Two-dimensional C⁴⁺ with a screening length of 0.3: a lower bound from the local energy, built term by term

Electrons 1 and 2 move in the xy plane around a fixed nucleus of charge 6. Their distances from it are a and b, and from each other u, and ∇ acts on the coordinates of both. A plasma screens each interaction over a length of 0.3. E is the ground-state energy. In atomic units
  H = −∇²/2 + V, with V = −6 exp(−10a/3)/a − 6 exp(−10b/3)/b + exp(−10u/3)/u.
A large variational calculation gives E ≈ −98.412 (computed). The task is to prove a lower bound without a basis set.

For x ≥ 0, 1 − 2x/(2 + x) ≤ exp(−x) ≤ 1 − 12x/(12 + 6x + x²). So for lower bounds V may be replaced by the smaller, rational
  V = −6/a − 6/b + 1/u + 108/(5(1.08 + 1.8a + a²)) + 108/(5(1.08 + 1.8b + b²)) − 2/(0.6 + u).
The configurations are |a − b| ≤ u ≤ a + b. The cosines of the triangle's angles at 1, 2 and the nucleus are c₁ = (a² + u² − b²)/(2au), c₂ = (b² + u² − a²)/(2bu) and c = (a² + b² − u²)/(2ab). The lowest state is unique and has no nodes, so it is a function of a, b and u that is symmetric in a and b. With Δ = ∇²,
  |∇a|² = 1, |∇b|² = 1, |∇u|² = 2, ∇a·∇b = 0, ∇a·∇u = c₁, ∇b·∇u = c₂, Δa = 1/a, Δb = 1/b, Δu = 2/u.

The local energy of φ = exp(−S) is
  W = Hφ/φ = V + ΔS/2 − |∇S|²/2.
For any state ψ of this form, integration by parts gives ⟨ψ|H − W|ψ⟩ = ∫|∇ψ − ψ∇φ/φ|²/2 ≥ 0, so E ≥ inf W (Barta's inequality). Here S must be finite inside the region. It may have cusps, but no kink across a surface, which would add a delta function to W. W is concave in the coefficients of S, so optimizing them is a convex problem with one constraint for each configuration, and only a few constraints are active. Adding a multiple of f to S changes W at the rate Δf/2 − ∇S·∇f. It can raise the best bound by at most its coefficient times the sum of these rates, weighted by the active constraints' Lagrange multipliers. Limits are for ε → 0⁺. Where W diverges, the constraint is that its leading coefficient is not negative, and the rates are those of that coefficient. The rates use the printed coefficients. Multipliers and optimized values are only computed. The multipliers add up to 1, apart from those where W diverges, and negligible ones are left out. “Proved” means that W ≥ the bound, with its denominators cleared, was verified rigorously for all configurations by Bernstein subdivision. Proved bounds are rounded down, and the gaps and their percentages come from the bounds and E as printed.

Start with S = α(a + b) + βu, for which
  W = (α − 12)/(2a) + (α − 12)/(2b) + (β + 1)/u − α² − β² − αβc₁ − αβc₂ + 108/(5(1.08 + 1.8a + a²)) + 108/(5(1.08 + 1.8b + b²)) − 2/(0.6 + u).
With β = 0 and α = 12, E ≥ −145 is proved, which leaves a gap of 47 to the computed E.
At the optimum, the active constraints are:
  (1) a = 420.7, b = 420.7, u = 1.4 (0° apart as seen from the nucleus): multiplier 0.97
  (2) a = 150, b = 150, u = 300 (in line on opposite sides of the nucleus): multiplier 0.03
  (3) a = 1/ε + ε, b = ε, u = 1/ε (electron 2 at the nucleus, electron 1 far away, in line on the same side of the nucleus): εW → α/2 − 6, multiplier 48
Constraint (1) lies on a = b, where
  W = −β²(4b² − u²)/(4b²) + (α − 12)/b + (β + 1)/u + 216/(5(1.08 + 1.8b + b²)) − 2/(0.6 + u) − (α + 0.5βu/b)².

Each new term comes from a scan of simple ones, with constants sized from the variational wave function. Every candidate in turn is added, with all the coefficients roughly optimized, and one is picked by how much of the gap it closes, with a penalty for a long Δf. The other candidates shown are sampled afterwards, favouring those that gain, but leaving out any that beat it or nearly tie. Pairs of the candidates shown are tried too, though some may be skipped. A pair is kept only if it looks clearly better than those tried that include the term picked and have no tiny coefficient. The search also tries dropping a term that it added earlier, or changing any constant in it. These tries are reported only when they are adopted.

Round 1. About 120 candidates are tried for a term γf, including these:
  f = ln(0.1 + a + b − u), Δf = 1/(a(0.1 + a + b − u)) + 1/(b(0.1 + a + b − u)) − 2/(u(0.1 + a + b − u)) − 2(2 − c₁ − c₂)/(0.1 + a + b − u)².
  f = 1/(0.2 + a + b), Δf = −1/(a(0.2 + a + b)²) − 1/(b(0.2 + a + b)²) + 4/(0.2 + a + b)³.
  f = au/(a + b + u) + bu/(a + b + u), Δf = (2a³b − 2a³u + 4a²b² − 2a²bu + 2a²u² + 2ab³ − 2ab²u + au³ − 2b³u + 2b²u² + bu³)/(abu(a + b + u)²).
  f = ln(0.3 + a) + ln(0.3 + b), Δf = 1/(a(0.3 + a)) − 1/(0.3 + a)² + 1/(b(0.3 + b)) − 1/(0.3 + b)².
  f = ab/(a + b), Δf = a/(b(a + b)) + b/(a(a + b)) − 3a/(a + b)² − 3b/(a + b)² + 4ab/(a + b)³.
  f = ln(1 + a + b + u), Δf = 1/(a(1 + a + b + u)) + 1/(b(1 + a + b + u)) + 2/(u(1 + a + b + u)) − 2(2 + c₁ + c₂)/(1 + a + b + u)².
With all the coefficients optimized again:
  f | rates at (1), (2), (3) | weighted sum | best γ | bound
  ln(0.1 + a + b − u) | −0.029, 0.033, 5 | 240 | 0.064 | −133
  1/(0.2 + a + b) | 0.000034, 0.00027, 0 | 0.000041 | no gain (meaning under about 1% of what is left to gain)
  au/(a + b + u) + bu/(a + b + u) | 0.67, −12, 0.13 | 6.5 | no gain
  ln(0.3 + a) + ln(0.3 + b) | −0.057, −0.16, 1.7 | 82 | 0.85 | −105
  ab/(a + b) | −6, −6, 0.5 | 18 | 0.48 | −139
  ln(1 + a + b + u) | −0.028, −0.080, 0 | −0.030 | no gain
Keep ln(0.3 + a) + ln(0.3 + b), so that S = α(a + b) + βu + γ(ln(0.3 + a) + ln(0.3 + b)).
With γ = 0.8, β = −0.07 and α = 9.4, E ≥ −105.5 is proved, which leaves a gap of 7.1.
At the optimum, the active constraints are:
  (1) a = 0.195, b = 0.022, u = 0.173 (in line on the same side of the nucleus): multiplier 0.69
  (2) a = 0.085, b = 0.045, u = 0.13 (in line on opposite sides of the nucleus): multiplier 0.31
Constraint (1) lies on a = b + ℓ, u = ℓ for some ℓ, where
  W = (α − 12)/(2b) + (β + 1)/ℓ + 108/(5(1.08 + 1.8b + 1.8ℓ + b² + 2bℓ + ℓ²)) + 108/(5(1.08 + 1.8b + b²)) + γ/(2b(0.3 + b)) − γ/(2(0.3 + b)²) + γ/(2(0.3 + b + ℓ)(b + ℓ)) − γ/(2(0.3 + b + ℓ)²) − 2/(0.6 + ℓ) + (α − 12)/(2(b + ℓ)) − (α + β + γ/(0.3 + b + ℓ))²/2 − (α − β + γ/(0.3 + b))²/2.

Round 2. About 120 candidates are tried for a term δf, including these:
  f = (b − u)/(0.3 + a) + (a − u)/(0.3 + b), Δf = 1/(b(0.3 + a)) − 2/(u(0.3 + a)) − (b − u)/(a(0.3 + a)²) + 2c₁/(0.3 + a)² + 2(b − u)/(0.3 + a)³ + 1/(a(0.3 + b)) − 2/(u(0.3 + b)) − (a − u)/(b(0.3 + b)²) + 2c₂/(0.3 + b)² + 2(a − u)/(0.3 + b)³.
  f = u²/(a + b), Δf = 8/(a + b) − u²/(a(a + b)²) − u²/(b(a + b)²) − 4u(c₁ + c₂)/(a + b)² + 4u²/(a + b)³.
  f = (b − u)³/(0.03 + a)² + (a − u)³/(0.03 + b)².
  f = b²/(0.1 + a + u) + a²/(0.1 + b + u).
  f = (b − u)/(0.1 + a) + (a − u)/(0.1 + b), Δf = 1/(b(0.1 + a)) − 2/(u(0.1 + a)) − (b − u)/(a(0.1 + a)²) + 2c₁/(0.1 + a)² + 2(b − u)/(0.1 + a)³ + 1/(a(0.1 + b)) − 2/(u(0.1 + b)) − (a − u)/(b(0.1 + b)²) + 2c₂/(0.1 + b)² + 2(a − u)/(0.1 + b)³.
  f = (a − u)²/(0.1 + a + u) + (b − u)²/(0.1 + b + u).
With all the coefficients optimized again:
  f | rates at (1), (2) | weighted sum | best δ | bound
  (b − u)/(0.3 + a) + (a − u)/(0.3 + b) | −53, 76 | −13 | −0.098 | −104.2
  u²/(a + b) | 24, −25 | 8.8 | 0.23 | −103.6
  (b − u)³/(0.03 + a)² + (a − u)³/(0.03 + b)² | −38, 25 | −18 | −0.089 | −103.9
  b²/(0.1 + a + u) + a²/(0.1 + b + u) | −15, 4.1 | −9.1 | −0.40 | −103.0
  (b − u)/(0.1 + a) + (a − u)/(0.1 + b) | −190, 180 | −75 | −0.019 | −104.1
  (a − u)²/(0.1 + a + u) + (b − u)²/(0.1 + b + u) | 6.6, −4.3 | 3.2 | 0.11 | −104.8
Keep b²/(0.1 + a + u) + a²/(0.1 + b + u), so that S = α(a + b) + βu + γ(ln(0.3 + a) + ln(0.3 + b)) + δ(b²/(0.1 + a + u) + a²/(0.1 + b + u)).
With δ = −0.4, γ = 0.55, β = −0.3 and α = 10.17, E ≥ −103.1 is proved, which leaves a gap of 4.7.
At the optimum, the active constraints are:
  (1) a = 0.107, b = 0.025, u = 0.097 (60° apart as seen from the nucleus): multiplier 0.87
  (2) a = 5.065, b = 0.065, u = 5.13 (in line on opposite sides of the nucleus): multiplier 0.13

Round 3. About 110 candidates are tried for a term ηf, including these:
  f = u²/(0.1 + u), Δf = 8/(0.1 + u) − 10u/(0.1 + u)² + 4u²/(0.1 + u)³.
  f = ln(0.1 + a + u) + ln(0.1 + b + u), Δf = 1/(a(0.1 + a + u)) + 2/(u(0.1 + a + u)) − (3 + 2c₁)/(0.1 + a + u)² + 1/(b(0.1 + b + u)) + 2/(u(0.1 + b + u)) − (3 + 2c₂)/(0.1 + b + u)².
  f = a²/(0.3 + a) + b²/(0.3 + b), Δf = 4/(0.3 + a) − 5a/(0.3 + a)² + 2a²/(0.3 + a)³ + 4/(0.3 + b) − 5b/(0.3 + b)² + 2b²/(0.3 + b)³.
  f = u²/(0.1 + a + b + u), Δf = 8/(0.1 + a + b + u) − u²/(a(0.1 + a + b + u)²) − u²/(b(0.1 + a + b + u)²) − 2u(5 + 2c₁ + 2c₂)/(0.1 + a + b + u)² + 4u²(2 + c₁ + c₂)/(0.1 + a + b + u)³.
  f = b²/(0.2 + a + u)² + a²/(0.2 + b + u)².
With all the coefficients optimized again:
  f | rates at (1), (2) | weighted sum | best η | bound
  u²/(0.1 + u) | 5.1, −21 | 1.7 | 0.85 | −101.9
  ln(0.1 + a + u) + ln(0.1 + b + u) | −9.7, −8.0 | −9.5 | −0.025 | −102.8
  a²/(0.3 + a) + b²/(0.3 + b) | 2.3, −9.0 | 0.83 | 1.1 | −102.4
  u²/(0.1 + a + b + u) | 4.2, −13 | 2.0 | 1.1 | −101.3
  b²/(0.2 + a + u)² + a²/(0.2 + b + u)² | −6.4, 5.5 | −4.9 | −0.051 | −102.8
Keep u²/(0.1 + a + b + u), so that S = α(a + b) + βu + γ(ln(0.3 + a) + ln(0.3 + b)) + δ(b²/(0.1 + a + u) + a²/(0.1 + b + u)) + ηu²/(0.1 + a + b + u).
With η = 1.1, δ = −0.38, γ = 0.66, β = −1 and α = 9.96, E ≥ −101.4 is proved, which leaves a gap of 3.0.
At the optimum, the active constraints are:
  (1) a = 0.094, b = 0.026, u = 0.068 (in line on the same side of the nucleus): multiplier 0.49
  (2) a = 0.115, b = 0.025, u = 0.14 (in line on opposite sides of the nucleus): multiplier 0.34
  (3) a = 2.84, b = 0.04, u = 2.88 (in line on opposite sides of the nucleus): multiplier 0.17
  (4) a = ε + ε², b = ε, u = ε² (both at the nucleus, in line on the same side of the nucleus): ε²W → β + 1, multiplier 0.87

Round 4. About 110 candidates are tried for a term ζf, including these:
  f = a²/(0.03 + a) + b²/(0.03 + b), Δf = 4/(0.03 + a) − 5a/(0.03 + a)² + 2a²/(0.03 + a)³ + 4/(0.03 + b) − 5b/(0.03 + b)² + 2b²/(0.03 + b)³.
  f = a²/(0.3 + a) + b²/(0.3 + b).
  f = u², Δf = 8. It makes ε²W → −4ζ² at a = 1/ε + 0.1, b = 0.1, u = 1/ε, so ζ = 0.
  f = au/(0.1 + a + u) + bu/(0.1 + b + u).
  f = (a − b)²/(0.05 + a + b)³, Δf = 2(a − b)/(a(0.05 + a + b)³) − 2(a − b)/(b(0.05 + a + b)³) + 4/(0.05 + a + b)³ − 3(a − b)²/(a(0.05 + a + b)⁴) − 3(a − b)²/(b(0.05 + a + b)⁴) + 24(a − b)²/(0.05 + a + b)⁵.
  f = ln(0.03 + a² + u²) + ln(0.03 + b² + u²), Δf = 12/(0.03 + a² + u²) − 4a²/(0.03 + a² + u²)² − 8u²/(0.03 + a² + u²)² − 8auc₁/(0.03 + a² + u²)² + 12/(0.03 + b² + u²) − 4b²/(0.03 + b² + u²)² − 8u²/(0.03 + b² + u²)² − 8buc₂/(0.03 + b² + u²)².
With all the coefficients optimized again:
  f | rates at (1), (2), (3), (4) | weighted sum | best ζ | bound
  a²/(0.03 + a) + b²/(0.03 + b) | 5.4, 5.4, −6.2, 0 | 3.4 | 0.17 | −100.73
  a²/(0.3 + a) + b²/(0.3 + b) | 2.8, 2.0, −6.7, 0 | 0.91 | 2.3 | −99.92
  au/(0.1 + a + u) + bu/(0.1 + b + u) | 0.83, −2.1, −7.5, 0 | −1.6 | −0.44 | −100.98
  (a − b)²/(0.05 + a + b)³ | 430, 260, 1.2, 0 | 300 | 0.00098 | −101.00
  ln(0.03 + a² + u²) + ln(0.03 + b² + u²) | 210, −140, −25, 0 | 51 | 0.013 | −100.73
Keep a²/(0.3 + a) + b²/(0.3 + b), so that S = α(a + b) + βu + γ(ln(0.3 + a) + ln(0.3 + b)) + δ(b²/(0.1 + a + u) + a²/(0.1 + b + u)) + ηu²/(0.1 + a + b + u) + ζ(a²/(0.3 + a) + b²/(0.3 + b)).
With ζ = 2.3, η = 1, δ = −0.58, γ = 1.47, β = −1 and α = 7.11, E ≥ −99.97 is proved, which leaves a gap of 1.6.
At the optimum, the active constraints are:
  (1) a = 0.145, b = 0.053, u = 0.124 (57° apart as seen from the nucleus): multiplier 0.55
  (2) a = 0.1675, b = 0.0275, u = 0.195 (in line on opposite sides of the nucleus): multiplier 0.34
  (3) a = 0.049, b = 0.009, u = 0.04 (in line on the same side of the nucleus): multiplier 0.11
  (4) a = ε + ε², b = ε, u = ε² (both at the nucleus, in line on the same side of the nucleus): ε²W → β + 1, multiplier 2.1
  (5) a = 0.03 + ε, b = ε, u = 0.03 (electron 2 at the nucleus, in line on the same side of the nucleus): εW → α/2 + 5γ/3 − 9δ/338 − 9η/512 − 6, multiplier 1.6

Round 5. About 100 candidates are tried for a term κf, including these:
  f = u²/(0.1 + u).
  f = abu/(0.3 + a + b + u)³.
  f = ln(0.01 + (a − b)²), Δf = 2(a − b)/(a(0.01 + (a − b)²)) − 2(a − b)/(b(0.01 + (a − b)²)) + 4/(0.01 + (a − b)²) − 8(a − b)²/(0.01 + (a − b)²)².
  f = ln(0.1 + a + b + u), Δf = 1/(a(0.1 + a + b + u)) + 1/(b(0.1 + a + b + u)) + 2/(u(0.1 + a + b + u)) − 2(2 + c₁ + c₂)/(0.1 + a + b + u)².
  f = (a − b)²/(0.05 + a + b)³.
  f = ab/(0.1 + a + b + u), Δf = a/(b(0.1 + a + b + u)) + b/(a(0.1 + a + b + u)) − a(3 + 2c₂)/(0.1 + a + b + u)² − 2ab/(u(0.1 + a + b + u)²) − b(3 + 2c₁)/(0.1 + a + b + u)² + 4ab(2 + c₁ + c₂)/(0.1 + a + b + u)³.
  f = ln(1/200 + a²) + ln(1/200 + b²), Δf = 4/(1/200 + a²) − 4a²/(1/200 + a²)² + 4/(1/200 + b²) − 4b²/(1/200 + b²)².
With all the coefficients optimized again:
  f | rates at (1), (2), (3), (4), (5) | weighted sum | best κ | bound
  u²/(0.1 + u) | 2.6, −14, 20, 0, 0 | −1.1 | −0.18 | −99.83
  abu/(0.3 + a + b + u)³ | −0.73, 0.12, 0.59, 0, 0.0096 | −0.28 | −1.0 | −99.76
  ln(0.01 + (a − b)²) | −39, −160, −180, 0, −2.8 | −100 | −0.0033 | −99.69
  ln(0.1 + a + b + u) | −36, −54, 300, 10, 3.1 | 21 | 0.015 | −99.75
  (a − b)²/(0.05 + a + b)³ | 250, 150, −1400, 0, −92 | −110 | no gain
  ab/(0.1 + a + b + u) | −2.0, 0.83, 9.6, 0, 0.094 | 0.39 | no gain
  ln(1/200 + a²) + ln(1/200 + b²) | −100, 91, 380, 0, 0 | 18 | 0.0036 | −99.87
Keep ln(0.01 + (a − b)²), so that S = α(a + b) + βu + γ(ln(0.3 + a) + ln(0.3 + b)) + δ(b²/(0.1 + a + u) + a²/(0.1 + b + u)) + ηu²/(0.1 + a + b + u) + ζ(a²/(0.3 + a) + b²/(0.3 + b)) + κ ln(0.01 + (a − b)²).
With κ = −0.003, ζ = 2, η = 1.02, δ = −0.54, γ = 1.32, β = −1 and α = 7.6, E ≥ −99.7 is proved, which leaves a gap of 1.3.
At the optimum, the active constraints are:
  (1) a = 0.2375, b = 0.0315, u = 0.269 (in line on opposite sides of the nucleus): multiplier 0.29
  (2) a = 0.078, b = 0.026, u = 0.052 (in line on the same side of the nucleus): multiplier 0.27
  (3) a = 0.14, b = 0.058, u = 0.107 (45° apart as seen from the nucleus): multiplier 0.25
  (4) a = 0.075, b = 0.075, u = 0.15 (in line on opposite sides of the nucleus): multiplier 0.19
  (5) a = ε + ε², b = ε², u = ε (both at the nucleus, in line on the same side of the nucleus): ε²W → α/2 + 5γ/3 − 6, multiplier 9.9
  (6) a = ε + ε², b = ε, u = ε² (both at the nucleus, in line on the same side of the nucleus): ε²W → β + 1, multiplier 1.5

Round 6. About 70 candidates are tried for a term νf, including these:
  f = au/(0.1 + a + b + u) + bu/(0.1 + a + b + u).
  f = ln(0.05 + a − b + u) + ln(0.05 − a + b + u).
  f = (b − u)²/(0.3 + a)² + (a − u)²/(0.3 + b)².
  f = 1/(0.05 + a + b), Δf = −1/(a(0.05 + a + b)²) − 1/(b(0.05 + a + b)²) + 4/(0.05 + a + b)³.
  f = (b − u)/(0.3 + a) + (a − u)/(0.3 + b).
  f = 1/(0.2 + a + b).
  f = 1/(0.1 + a + u) + 1/(0.1 + b + u), Δf = −1/(a(0.1 + a + u)²) − 2/(u(0.1 + a + u)²) + 2(3 + 2c₁)/(0.1 + a + u)³ − 1/(b(0.1 + b + u)²) − 2/(u(0.1 + b + u)²) + 2(3 + 2c₂)/(0.1 + b + u)³.
With all the coefficients optimized again:
  f | rates at (1), (2), (3), (4), (5), (6) | weighted sum | best ν | bound
  au/(0.1 + a + b + u) + bu/(0.1 + a + b + u) | −5.5, 3.6, −1.6, −5.5, 0, 0 | −2.1 | −0.25 | −99.49
  ln(0.05 + a − b + u) + ln(0.05 − a + b + u) | −280, 540, −68, −260, 0, 40 | 58 | 0.00085 | −99.66
  (b − u)²/(0.3 + a)² + (a − u)²/(0.3 + b)² | −32, 32, 24, −17, 0, 0 | 2.1 | no gain
  1/(0.05 + a + b) | 100, 450, 300, 470, −200, 0 | −1700 | −0.00031 | −99.59
  (b − u)/(0.3 + a) + (a − u)/(0.3 + b) | 77, −120, −49, 66, 1.7, −6.7 | −3 | −0.015 | −99.65
  1/(0.2 + a + b) | 39, 45, 98, 120, −13, 0 | −58 | −0.0030 | −99.59
  1/(0.1 + a + u) + 1/(0.1 + b + u) | 260, −600, 240, 670, −50, −200 | −690 | −0.00079 | −99.44
Keep 1/(0.1 + a + u) + 1/(0.1 + b + u), so that S = α(a + b) + βu + γ(ln(0.3 + a) + ln(0.3 + b)) + δ(b²/(0.1 + a + u) + a²/(0.1 + b + u)) + ηu²/(0.1 + a + b + u) + ζ(a²/(0.3 + a) + b²/(0.3 + b)) + κ ln(0.01 + (a − b)²) + ν(1/(0.1 + a + u) + 1/(0.1 + b + u)).
With ν = −0.0008, κ = −0.004, ζ = 2.2, η = 1.1, δ = −0.55, γ = 1.365, β = −1.074 and α = 7.392, E ≥ −99.48 is proved, which leaves a gap of 1.1.

In all, S = 7.392(a + b) − 1.074u + 1.365(ln(0.3 + a) + ln(0.3 + b)) − 0.55(b²/(0.1 + a + u) + a²/(0.1 + b + u)) + 1.1u²/(0.1 + a + b + u) + 2.2(a²/(0.3 + a) + b²/(0.3 + b)) − 0.004 ln(0.01 + (a − b)²) − 0.0008(1/(0.1 + a + u) + 1/(0.1 + b + u))
gives E ≥ −99.48. The gap is 2.3% of the first one. Optimized, all the terms give −99.44, and leaving out one that was added earlier would give:
  without ln(0.3 + a) + ln(0.3 + b): −103.9
  without b²/(0.1 + a + u) + a²/(0.1 + b + u): −102.9
  without u²/(0.1 + a + b + u): −101.9
  without a²/(0.3 + a) + b²/(0.3 + b): −101.1
  without ln(0.01 + (a − b)²): −99.69